The monomer–dimer gas on the face-centred cubic lattice with two types of bond

The infinite face-centred cubic lattice has a site at each integer (r₁,r₂,r₃). Sites that differ by (1,0,0), (0,1,0) or (0,0,1) share a bond of type 1, and those that differ by (1,−1,0), (1,0,−1) or (0,1,−1) share a bond of type 2. Dimers cover bonds, no two sharing a site, with activity 2z on type 1 and z on type 2, where z = 1. Bound the pressure p = lim (ln Z)/N per site.

Bounds are rounded outwards (lower ones down, upper ones up), and the gaps between them come from the printed numbers.

By Heilmann–Lieb the matching polynomial's roots are real, with squares x ≤ 4×17 = 68, as a path continues along bonds of total weight at most 17. So p is the mean of g(x) = ½ ln(1 + x), whose derivatives alternate in sign. By Godsil, ⟨xᵏ⟩ counts closed walks of length 2k on the tree of self-avoiding paths, each outward step weighted by its activity over z.

From any site, the paths of 1, 2, … steps weigh 18, 294, 4650, 72426, and the closed walks of 2, 4, … steps 18, 18² + 6×2×16 + 6×17 = 618, 18³ + 2×18×294 + 6×2×16² + 6×17² + 4650 = 25872, then 1194426 and 58454388.
With eight rings of 3 bonds per cell, of total weight 26, the mean first departs from that on the tree of all non-reversing paths at k = 3: 26028 − 6×26 = 25872.

For k = 0, 1, …, the moments mₖ = ⟨xᵏ⟩ begin 1, 18, 618, 25872, 1194426, 58454388, 2973570336, 155485793880. The means of (68 − x)xᵏ begin 50, 606, 16152, 564870, 22766580, 1001328048.

A Gauss, Radau or Lobatto rule replaces the spectrum by a few weighted nodes with the same moments up to order K, fixing none, one or both ends of x's range as nodes. The others are the roots of a polynomial that is orthogonal under the weight which vanishes at those ends. The rule integrates a Hermite interpolant of g, whose remainder has one sign, so rules with a node at 0 give lower bounds and the others upper bounds.
K = 1: Lobatto gives (25/34) g(0) + (9/34) g(68), so p ≥ 0.560.
   Gauss gives g(18), so p ≤ 1.473.
K = 2: Radau gives (49/103) g(0) + (54/103) g(103/3), so p ≥ 0.934.
   Radau gives 0.8948 g(303/25) + (147/1397) g(68) ≈ 1.152 + 0.223, so p ≤ 1.375.
K = 3: Lobatto gives 0.4009 g(0) + 0.5499 g(2692/101) + 0.04917 g(68) ≈ 0 + 0.9128 + 0.1041, so p ≥ 1.016.
   Gauss, from the roots of 49x² − 2458x + 13962, gives 0.6909 g(6.530) + 0.30913 g(43.633) ≈ 0.6974 + 0.5871, so p ≤ 1.285.
K = 4: Radau, from the roots of 2327x² − 153077x + 1910969, gives 0.3107 g(0) + 0.48940 g(16.747) + 0.1999 g(49.04) ≈ 0 + 0.7038 + 0.3911, so p ≥ 1.094.
   Radau, from the roots of 36697x² − 1537949x + 6785343, gives 0.61682 g(5.0111) + 0.3584 g(36.90) + 0.02477 g(68) ≈ 0.5532 + 0.6514 + 0.0524, so p ≤ 1.257.
K = 5: Lobatto, from the roots of x² − 57.388x + 597.46, gives 0.2769 g(0) + 0.4635 g(13.66) + 0.2467 g(43.72) + 0.01294 g(68) ≈ 0 + 0.622 + 0.469 + 0.027, so p ≥ 1.118.
   Gauss, from the roots of 593669x³ − 48265128x² + 949624821x − 2624802042, gives 0.5075 g(3.293) + 0.3540 g(25.64) + 0.1385 g(52.37) ≈ 0.3697 + 0.5810 + 0.2754, so p ≤ 1.227.

Gaps are relative to the last row's midpoint, p ≈ 1.18.
K | p ≥ | p ≤ | gap/p
6 | 1.144 | 1.216 | 6.1%
7 | 1.153 | 1.203 | 4.2%
These rules and 7 exact moments took 0.9 s. The Mayer series begins 9 − 309/2 + 4312 − 597213/4 ≈ −145137, with growing terms. At K = 6, knowing only x ≤ 136 gives p ≤ 1.222, and having no ceiling p ≤ 1.227, which multiply the gap by 1.1 and 1.2.

The covered share of the sites is ρ = ⟨zx/(1 + zx)⟩. Its derivatives in x alternate too, and the rules without the top node are Padé approximants. These are the first few.
ρ ≤ 18z/(1 + 18z) ≤ 0.9474
ρ ≥ 54z/(3 + 103z) ≥ 0.5094
ρ ≤ (882z + 13962z²)/(49 + 2458z + 13962z²) ≤ 0.9014
ρ ≥ (41886z + 1317300z²)/(2327 + 153077z + 1910969z²) ≥ 0.6577
K = 7 gives 0.73 ≤ ρ ≤ 0.85. The Bethe approximation, which ignores rings, gives p ≈ 1.1826, and that is not excluded by the bounds.